Masses 1, 1, 4 and 10 with charges 1, 3, 3 and 3 in a 3D trap, at coupling 0.2

In the 3D continuum (ħ = 1), with no exchange symmetry imposed,
H = p₁²/2 + p₂²/2 + p₃²/8 + p₄²/20 + r₁²/2 + 3r₂²/2 + 3r₃²/2 + 3r₄²/2 + 0.6/r₁₂ + 0.6/r₁₃ + 0.6/r₁₄ + 1.8/r₂₃ + 1.8/r₂₄ + 1.8/r₃₄.
Bound the lowest energy E.

Final and intermediate bounds are rounded outwards (lower ones down, upper ones up), with their coefficients rounded in the safe direction. Gaps come from the printed bounds.

1. No repulsion. Dropping the positive repulsion leaves independent oscillators, so E ≥ (3/2)(1 + √3 + √3/2 + √30/10) ≥ 6.218.

2. Tangents. By convexity in r², g/r ≥ 3g/(2d) − gr²/(2d³):
d = 2: 0.6/r₁₂ ≥ 0.45 − 0.075r₁₂²/2
d = 1.7: 0.6/r₁₃ ≥ 0.5294 − 0.123r₁₃²/2
d = 1.6: 0.6/r₁₄ ≥ 0.5625 − 0.147r₁₄²/2
d = 1.5: 1.8/r₂₃ ≥ 1.8 − 0.534r₂₃²/2
d = 1.4: 1.8/r₂₄ ≥ 1.9285 − 0.656r₂₄²/2
d = 1.3: 1.8/r₃₄ ≥ 2.0769 − 0.820r₃₄²/2
The potential is then at least 7.3473 + Σ Kᵢⱼrᵢ·rⱼ/2, with K = [0.655, 0.075, 0.123, 0.147; 0.075, 1.735, 0.534, 0.656; 0.123, 0.534, 1.523, 0.82; 0.147, 0.656, 0.82, 1.377].

3. A sum of squares. For symmetric B and the mass matrix M, Σ ‖(∇ⱼ + (Br)ⱼ)ψ‖²/(2mⱼ) ≥ 0 says that the kinetic energy plus r·BM⁻¹Br/2 is at least (3/2)Σ Bᵢᵢ/mᵢ. B = [0.8, 0.03, 0.08, 0.11; 0.03, 1.3, 0.27, 0.37; 0.08, 0.27, 2.34, 0.78; 0.11, 0.37, 0.78, 3.27] leaves
K − BM⁻¹B = [0.01129, 0.00253, −0.00448, −0.00367; 0.00253, 0.012185, −0.00621, −0.00194; −0.00448, −0.00621, 0.01396, −0.00006; −0.00367, −0.00194, −0.00006, 0.00661],
which is diagonally dominant, hence nonnegative. Dropping it, E ≥ 7.3473 + (3/2)(0.8 + 1.3 + 2.34/4 + 3.27/10) ≥ 11.865.

4. A Gaussian trial state. In exp(−r·Cr/20), ⟨pᵢ²⟩ = 0.15Cᵢᵢ, and each Cartesian component has the covariance 5C⁻¹. A component of rᵢⱼ has the variance σ² = 5(C⁻¹ᵢᵢ + C⁻¹ⱼⱼ − 2C⁻¹ᵢⱼ), and ⟨1/rᵢⱼ⟩ = √(2/π)/σ. Take C = [7, 1, 1, 1; 1, 12, 3, 4; 1, 3, 21, 9; 1, 4, 9, 28], whose leading minors are 7, 83, 1674, 39316, with C⁻¹ = [5712, −402, −176, −90; −402, 3518, −318, −386; −176, −318, 2208, −658; −90, −386, −658, 1674]/39316.
Kinetic energy: 0.075(7 + 12 + 21/4 + 28/10) ≤ 2.0288
Trap: (15/2)(5712 + 3·3518 + 3·2208 + 3·1674)/39316 ≤ 5.3246
Repulsion: √(15726.4/π)·(0.6/√10034 + 0.6/√8272 + 0.6/√7566 + 1.8/√6362 + 1.8/√5964 + 1.8/√5198) ≤ 6.3908
So E ≤ 2.0288 + 5.3246 + 6.3908 ≤ 13.745.

Result: 11.865 ≤ E ≤ 13.745. The gap is 25.0% of the trial energy's rise above step 1, 7.527.

Second case. With no exchange symmetry imposed,
H = p₁²/2 + p₂²/2 + p₃²/8 + p₄²/20 + r₁²/2 + 3r₂²/2 + 3r₃²/2 + 3r₄²/2 + 1.5/r₁₂ + 1.5/r₁₃ + 1.5/r₁₄ + 4.5/r₂₃ + 4.5/r₂₄ + 4.5/r₃₄.

1. No repulsion. Dropping the positive repulsion leaves independent oscillators, so E ≥ (3/2)(1 + √3 + √3/2 + √30/10) ≥ 6.21.

2. Tangents. By convexity in r², g/r ≥ 3g/(2d) − gr²/(2d³):
d = 2: 1.5/r₁₂ ≥ 1.125 − 0.188r₁₂²/2
d = 2: 1.5/r₁₃ ≥ 1.125 − 0.188r₁₃²/2
d = 2: 1.5/r₁₄ ≥ 1.125 − 0.188r₁₄²/2
d = 1.8: 4.5/r₂₃ ≥ 3.75 − 0.772r₂₃²/2
d = 1.8: 4.5/r₂₄ ≥ 3.75 − 0.772r₂₄²/2
d = 1.7: 4.5/r₃₄ ≥ 3.970 − 0.916r₃₄²/2
The potential is then at least 14.845 + Σ Kᵢⱼrᵢ·rⱼ/2, with K = [0.436, 0.188, 0.188, 0.188; 0.188, 1.268, 0.772, 0.772; 0.188, 0.772, 1.124, 0.916; 0.188, 0.772, 0.916, 1.124].

3. A sum of squares. B = [0.63, 0.1, 0.12, 0.13; 0.1, 1.08, 0.47, 0.49; 0.12, 0.47, 1.76, 0.98; 0.13, 0.49, 0.98, 2.47] leaves
K − BM⁻¹B = [0.02381, −0.00347, −0.00014, −0.00441; −0.00347, 0.012365, −0.00242, −0.00638; −0.00014, −0.00242, 0.01826, −0.00316; −0.00441, −0.00638, −0.00316, 0.01681],
which is diagonally dominant, hence nonnegative. Dropping it, E ≥ 14.845 + (3/2)(0.63 + 1.08 + 1.76/4 + 2.47/10) ≥ 18.44.

4. A Gaussian trial state. Take C = [6, 1, 2, 2; 1, 10, 5, 6; 2, 5, 16, 10; 2, 6, 10, 20], whose leading minors are 6, 59, 774, 9832, with C⁻¹ = [1724, −48, −148, −84; −48, 1256, −224, −260; −148, −224, 948, −392; −84, −260, −392, 774]/9832.
Kinetic energy: 0.075(6 + 10 + 16/4 + 20/10) = 1.65
Trap: (15/2)(1724 + 3·1256 + 3·948 + 3·774)/9832 ≤ 8.131
Repulsion: √(3932.8/π)·(1.5/√3076 + 1.5/√2968 + 1.5/√2666 + 4.5/√2652 + 4.5/√2550 + 4.5/√2506) ≤ 12.385
So E ≤ 1.65 + 8.131 + 12.385 ≤ 22.17.

Result: 18.44 ≤ E ≤ 22.17. The gap is 23.4% of the trial energy's rise above step 1, 15.96.

Third case. With no exchange symmetry imposed,
H = p₁²/2 + p₂²/2 + p₃²/8 + p₄²/20 + r₁²/2 + 3r₂²/2 + 3r₃²/2 + 3r₄²/2 + 3/r₁₂ + 3/r₁₃ + 3/r₁₄ + 9/r₂₃ + 9/r₂₄ + 9/r₃₄.

1. No repulsion. As in the last case.

2. Tangents. By convexity in r², g/r ≥ 3g/(2d) − gr²/(2d³):
d = 2.4: 3/r₁₂ ≥ 1.875 − 0.218r₁₂²/2
d = 2.3: 3/r₁₃ ≥ 1.956 − 0.247r₁₃²/2
d = 2.3: 3/r₁₄ ≥ 1.956 − 0.247r₁₄²/2
d = 2.2: 9/r₂₃ ≥ 6.136 − 0.846r₂₃²/2
d = 2.2: 9/r₂₄ ≥ 6.136 − 0.846r₂₄²/2
d = 2.2: 9/r₃₄ ≥ 6.136 − 0.846r₃₄²/2
The potential is then at least 24.195 + Σ Kᵢⱼrᵢ·rⱼ/2, with K = [0.288, 0.218, 0.247, 0.247; 0.218, 1.09, 0.846, 0.846; 0.247, 0.846, 1.061, 0.846; 0.247, 0.846, 0.846, 1.061].

3. A sum of squares. B = [0.5, 0.12, 0.18, 0.19; 0.12, 0.97, 0.57, 0.6; 0.18, 0.57, 1.59, 0.76; 0.19, 0.6, 0.76, 2.26] leaves
K − BM⁻¹B = [0.01189, 0.00455, 0.00261, 0.00286; 0.00455, 0.017475, −0.000675, −0.0027; 0.00261, −0.000675, 0.013915, −0.00406; 0.00286, −0.0027, −0.00406, 0.00974],
which is diagonally dominant, hence nonnegative. Dropping it, E ≥ 24.195 + (3/2)(0.5 + 0.97 + 1.59/4 + 2.26/10) ≥ 27.33.

4. A Gaussian trial state. Take C = [6, 1, 2, 2; 1, 9, 7, 7; 2, 7, 13, 8; 2, 7, 8, 18], whose leading minors are 6, 53, 387, 4480, with C⁻¹ = [795, 40, −110, −55; 40, 960, −400, −200; −110, −400, 652, −122; −55, −200, −122, 387]/4480.
Kinetic energy: 0.075(6 + 9 + 13/4 + 18/10) ≤ 1.504
Trap: (15/2)(795 + 3·960 + 3·652 + 3·387)/4480 ≤ 11.371
Repulsion: √(1792/π)·(3/√1675 + 3/√1667 + 3/√1292 + 9/√2412 + 9/√1747 + 9/√1283) ≤ 21.020
So E ≤ 1.504 + 11.371 + 21.020 ≤ 33.90.

Result: 27.33 ≤ E ≤ 33.90. The gap is 23.7% of the trial energy's rise above step 1, 27.69.